Three-index conditions on a few orbitals: HOAl with Al–O–H at 135°, (8e, 8o)

The model geometry is linear, with these bond lengths in Å: Al–O 1.68; O–H 0.95. From there the angle Al–O–H is set to 135°. H is the Coulomb Hamiltonian of 8 electrons in the 8 natural orbitals of a ¹A′ CASSCF/cc-pVDZ solution, with 7 inner orbitals (6 a′, 1 a″) kept full. This finite model is defined by its integrals in double precision, and its lower bounds say nothing about the continuum.

Orbitals (Cs labels; main atomic weights; outer means beyond the valence shells):
1 (a′): mainly s; O 2s 79%, Al 3p 11%
2 (a′): on O; O 2p 80%, H 1s 13%
3 (a′): on O; O 2p 83%, H 1s 11%
4 (a″): O 2pπ
5 (a″): outer O p
6 (a′), 7 (a′): partly outer O p
8 (a′): partly outer O s

The determinant Φ with occupations |22220000⟩ lies at −317.4020 hartree. E is H's lowest singlet eigenvalue, in millihartree (mEh) from there, and −E will be called the correlation energy. On which orbitals must T1 and T2′ be imposed to mend the DQG lower bound?

Energy bounds are rounded outwards (lower ones down, upper ones up). The gaps and percentages that follow come from the printed numbers.

⟨H⟩ is linear in the one- and two-electron density matrices (the moments), so its minimum under conditions that every state obeys is a lower bound, here certified in interval arithmetic. The minimizing moments are called the optimum. With annihilators a, occupations n = a†a and their total N, ⟨B†B⟩ ≥ 0 for any linear combination B of monomials aa (D), a†a† (Q) or a†a (G). For aaa (T1) or a†aa (T2), the three-electron terms cancel in ⟨B†B + BB†⟩ ≥ 0. T2′ is ⟨B†B + CC†⟩ ≥ 0, where C is of type a†aa and B adds single annihilators to it. The moments are spin-invariant, and obey the sum rules ⟨X(N − 8)⟩ = ⟨XS_z⟩ = 0 for X = 1 or a†a.

Full CI (924 ¹A′ functions) gives a state Ψ with the leading weights |22220000⟩ 0.959, |21120110⟩ 0.0054, |22111100⟩ 0.0053, |21211010⟩ 0.0053, |22202000⟩ 0.0042, |22020200⟩ 0.0037 and occupations 1.987, 1.977, 1.976, 1.975, 0.025, 0.024, 0.023, 0.014. Ψ proves E ≤ −130.226 and is numerically exact, so a lower bound's gap to that is its own slack. DQG gives E ≥ −139.95 in 0.6 s, a gap of 9.724 mEh, or 7.5% of the correlation energy.

Restricted to k orbitals, T1 and T2′ are matrices with one row for each operator, or k(2k² − k + 1) spin-adapted rows. The DQG optimum, with (uncertified) occupations 1.983, 1.975, 1.974, 1.973, 0.027, 0.026, 0.025, 0.017, violates them by over 10⁻⁵ on 0 of the 28 pairs, 14 of the 56 triples and 56 of the 70 quadruples of orbitals. An eigenvalue is the least value of a condition's mean square over B with coefficients of norm 1. Each line below adds the conditions on one of the most violated sets to DQG, or on all sets of a size at once, as separate matrices.
orbitals | rows | lowest eigenvalue | E ≥ | DQG gap closed
{1,3,6} | 48 | −0.00080 | −139.92 | 0.3%
{1,2,7} | 48 | −0.00078 | −139.93 | 0.2%
{4,5,8} | 48 | −0.00068 | −139.94 | 0.1%
{1,3,6,8} | 116 | −0.0044 | −138.37 | 16%
{1,2,7,8} | 116 | −0.0043 | −138.51 | 15%
{1,4,5,8} | 116 | −0.0039 | −138.49 | 15%
{2,3,6,7} | 116 | −0.0015 | −139.75 | 2.1%
all pairs | 392 | – | −139.95 | 0%
all triples | 2688 | – | −139.85 | 1.0%
all quadruples | 8120 | – | −136.47 | 36%

Now grow the best of those quadruples, 1 [mainly s], 3 [on O], 6 [partly outer O p] and 8 [partly outer O s], by adding each time the orbital that exposes the lowest eigenvalue. The DQG optimum violates T1 on the set. Take B₁ = a₃↑a₁↓a₁↑ and B₂ = a₆↓a₆↑a₃↑ (braces are anticommutators).
rounded mean of | Ψ | DQG
{B₁†, B₁} = n₁↑n₁↓n₃↑ + (1−n₁↑)(1−n₁↓)(1−n₃↑) = 1 − n₁↑ − n₁↓ − n₃↑ + n₁↑n₁↓ + n₁↑n₃↑ + n₁↓n₃↑ | 0.9783 | 0.9807
{B₂†, B₂} = n₃↑n₆↑n₆↓ + (1−n₃↑)(1−n₆↑)(1−n₆↓) | 0.0013 | 0.0006
{B₁†, B₂} = [n₃↑ + (1−n₃↑)]a†₁↑a†₁↓a₆↓a₆↑ = a†₁↑a†₁↓a₆↓a₆↑ | −0.0141 | −0.0345
In the last column the cross term's size exceeds the Cauchy–Schwarz limit √(0.9807×0.0006) = 0.0243. For B = B₁ + 20B₂, ⟨B†B + BB†⟩ = 0.9807 + 400×0.0006 − 40×0.0345 = −0.1593, against 0.9343 in Ψ.
The DQG optimum violates T2′ on the set. Take B₁ = a†₈↓a₃↑a₁↑, B₂ = a†₁↓a₈↑a₃↑ and B₃ = a†₁↓a₆↑a₁↑.
rounded mean of | Ψ | DQG
{B₁†, B₁} = n₁↑n₃↑(1−n₈↓) + (1−n₁↑)(1−n₃↑)n₈↓ = n₈↓ + n₁↑n₃↑ − n₁↑n₈↓ − n₃↑n₈↓ | 0.9781 | 0.9798
{B₂†, B₂} = (1−n₁↓)n₃↑n₈↑ + n₁↓(1−n₃↑)(1−n₈↑) | 0.0111 | 0.0084
{B₃†, B₃} = n₁↑(1−n₁↓)n₆↑ + (1−n₁↑)n₁↓(1−n₆↑) | 0.0056 | 0.0052
{B₁†, B₂} = [n₃↑ + (1−n₃↑)]a†₁↑a†₁↓a₈↓a₈↑ = a†₁↑a†₁↓a₈↓a₈↑ | −0.0277 | −0.0020
{B₁†, B₃} = [n₁↑ + (1−n₁↑)]a†₁↓a†₃↑a₈↓a₆↑ = a†₁↓a†₃↑a₈↓a₆↑ | −0.0322 | −0.0386
{B₂†, B₃} = [(1−n₁↓) + n₁↓]a†₃↑a†₈↑a₆↑a₁↑ = a†₃↑a†₈↑a₆↑a₁↑ | 0.0066 | 0.0067
For B = B₁ − 12B₂ + 17B₃, the last column gives ⟨B†B + BB†⟩ = 0.9798 + 144×0.0084 + 289×0.0052 + 24×0.0020 − 34×0.0386 − 408×0.0067 = −0.3058, against 1.0721 in Ψ. With 116 rows on {1,3,6,8} (0.4 s), E ≥ −138.37: 16% of the DQG gap is closed.

Adding orbital 2, 4, 5 or 7 would expose an eigenvalue of −0.0020, −0.00050, −0.00078 or −0.0021, so 7 [partly outer O p] is next. The previous optimum violates T1 on the enlarged set. Take B₁ = a₈↑a₇↑a₃↑, B₂ = a₇↑a₆↑a₁↑ and B₃ = a₈↑a₆↑a₃↑.
rounded mean of | Ψ | optimum
{B₁†, B₁} = n₃↑n₇↑n₈↑ + (1−n₃↑)(1−n₇↑)(1−n₈↑) = 1 − n₃↑ − n₇↑ − n₈↑ + n₃↑n₇↑ + n₃↑n₈↑ + n₇↑n₈↑ | 0.00974 | 0.01016
{B₂†, B₂} = n₁↑n₆↑n₇↑ + (1−n₁↑)(1−n₆↑)(1−n₇↑) | 0.00569 | 0.00530
{B₃†, B₃} = n₃↑n₆↑n₈↑ + (1−n₃↑)(1−n₆↑)(1−n₈↑) | 0.00075 | 0.00063
{B₁†, B₂} = −[n₇↑ + (1−n₇↑)]a†₃↑a†₈↑a₆↑a₁↑ = −a†₃↑a†₈↑a₆↑a₁↑ | −0.00657 | −0.00680
{B₁†, B₃} = [n₃↑n₈↑ − (1−n₃↑)(1−n₈↑)]a†₇↑a₆↑ = −(1 − n₃↑ − n₈↑)a†₇↑a₆↑ | 0.00090 | 0.00098
{B₂†, B₃} = [n₆↑ + (1−n₆↑)]a†₁↑a†₇↑a₈↑a₃↑ = a†₁↑a†₇↑a₈↑a₃↑ | −0.00084 | −0.00164
For B = B₁ + 2B₂ + 2B₃, the last column gives ⟨B†B + BB†⟩ = 0.01016 + 4×0.00530 + 4×0.00063 − 4×0.00680 + 4×0.00098 − 8×0.00164 = −0.00252, against 0.00610 in Ψ. With 230 rows on {1,3,6,7,8} (1.0 s), E ≥ −137.65: 24% of the DQG gap is closed.

Adding orbital 2, 4 or 5 would expose an eigenvalue of −0.0034, −0.00080 or −0.0014, so 2 [on O] is next. The previous optimum violates T1 on the enlarged set. Take B₁ = a₆↑a₂↑a₁↑ and B₂ = a₇↑a₃↑a₁↑.
rounded mean of | Ψ | optimum
{B₁†, B₁} = n₁↑n₂↑n₆↑ + (1−n₁↑)(1−n₂↑)(1−n₆↑) = 1 − n₁↑ − n₂↑ − n₆↑ + n₁↑n₂↑ + n₁↑n₆↑ + n₂↑n₆↑ | 0.00979 | 0.01073
{B₂†, B₂} = n₁↑n₃↑n₇↑ + (1−n₁↑)(1−n₃↑)(1−n₇↑) | 0.00935 | 0.00786
{B₁†, B₂} = [n₁↑ + (1−n₁↑)]a†₂↑a†₆↑a₇↑a₃↑ = a†₂↑a†₆↑a₇↑a₃↑ | 0.00905 | 0.00954
In the last column the cross term's size exceeds the Cauchy–Schwarz limit √(0.01073×0.00786) = 0.00918. For B = B₁ − B₂, ⟨B†B + BB†⟩ = 0.01073 + 0.00786 − 2×0.00954 = −0.00049, against 0.00104 in Ψ.
The previous optimum violates T2′ on the enlarged set. Take B₁ = a†₆↓a₆↑a₂↑, B₂ = a†₇↓a₇↑a₃↑ and B₃ = a†₆↓a₇↑a₂↑, with {B₁†, B₂} = 0.
rounded mean of | Ψ | optimum
{B₁†, B₁} = n₂↑n₆↑(1−n₆↓) + (1−n₂↑)(1−n₆↑)n₆↓ = n₆↓ + n₂↑n₆↑ − n₂↑n₆↓ − n₆↑n₆↓ | 0.0081 | 0.0081
{B₂†, B₂} = n₃↑n₇↑(1−n₇↓) + (1−n₃↑)(1−n₇↑)n₇↓ | 0.0080 | 0.0079
{B₃†, B₃} = n₂↑(1−n₆↓)n₇↑ + (1−n₂↑)n₆↓(1−n₇↑) | 0.0012 | 0.0003
{B₁†, B₃} = [n₂↑(1−n₆↓) − (1−n₂↑)n₆↓]a†₆↑a₇↑ = (n₂↑ − n₆↓)a†₆↑a₇↑ | −0.0013 | −0.0018
{B₂†, B₃} = −[n₇↑ + (1−n₇↑)]a†₃↑a†₆↓a₇↓a₂↑ = −a†₃↑a†₆↓a₇↓a₂↑ | −0.0010 | −0.0017
For B = B₁ + B₂ + 4B₃, the last column gives ⟨B†B + BB†⟩ = 0.0081 + 0.0079 + 16×0.0003 − 8×0.0018 − 8×0.0017 = −0.0072, against 0.0169 in Ψ. With 402 rows on {1,2,3,6,7,8} (2.6 s), E ≥ −135.00: 51% of the DQG gap is closed.

Adding orbital 4 or 5 would expose an eigenvalue of −0.00096 or −0.0013, so 5 [outer O p] is next. With 644 rows on {1,2,3,5,6,7,8} (3.3 s), E ≥ −134.31: 58% of the DQG gap is closed.

Orbital 4 [O 2pπ] comes last. The previous optimum violates T1 on the enlarged set. Take B₁ = a₈↓a₈↑a₅↑ and B₂ = a₅↑a₄↓a₄↑.
rounded mean of | Ψ | optimum
{B₁†, B₁} = n₅↑n₈↑n₈↓ + (1−n₅↑)(1−n₈↑)(1−n₈↓) = 1 − n₅↑ − n₈↑ − n₈↓ + n₅↑n₈↑ + n₅↑n₈↓ + n₈↑n₈↓ | 0.97774 | 0.97816
{B₂†, B₂} = n₄↑n₄↓n₅↑ + (1−n₄↑)(1−n₄↓)(1−n₅↑) | 0.00070 | 0.00029
{B₁†, B₂} = [n₅↑ + (1−n₅↑)]a†₈↑a†₈↓a₄↓a₄↑ = a†₈↑a†₈↓a₄↓a₄↑ | −0.01748 | −0.02381
In the last column the cross term's size exceeds the Cauchy–Schwarz limit √(0.97816×0.00029) = 0.01684. For B = B₁ + 29B₂, ⟨B†B + BB†⟩ = 0.97816 + 841×0.00029 − 58×0.02381 = −0.15893, against 0.55260 in Ψ.
The previous optimum violates T2′ on the enlarged set. Take B₁ = a†₄↓a₅↑a₁↑ and B₂ = a†₁↓a₅↑a₄↑.
rounded mean of | Ψ | optimum
{B₁†, B₁} = n₁↑(1−n₄↓)n₅↑ + (1−n₁↑)n₄↓(1−n₅↑) = n₄↓ − n₁↑n₄↓ + n₁↑n₅↑ − n₄↓n₅↑ | 0.00911 | 0.00825
{B₂†, B₂} = (1−n₁↓)n₄↑n₅↑ + n₁↓(1−n₄↑)(1−n₅↑) | 0.00092 | 0.00047
{B₁†, B₂} = −[n₅↑ + (1−n₅↑)]a†₁↑a†₁↓a₄↓a₄↑ = −a†₁↑a†₁↓a₄↓a₄↑ | −0.00156 | −0.00210
In the last column the cross term's size exceeds the Cauchy–Schwarz limit √(0.00825×0.00047) = 0.00197. For B = B₁ + 4B₂, ⟨B†B + BB†⟩ = 0.00825 + 16×0.00047 − 8×0.00210 = −0.00103, against 0.01135 in Ψ. With 968 rows on {1,2,3,4,5,6,7,8} (7.0 s), E ≥ −130.601: 96% of the DQG gap is closed, and 0.375 mEh (0.29% of the correlation energy) is left.

So 6 of the 8 orbitals, with 42% of the rows, bring 53% of what all 8 gain.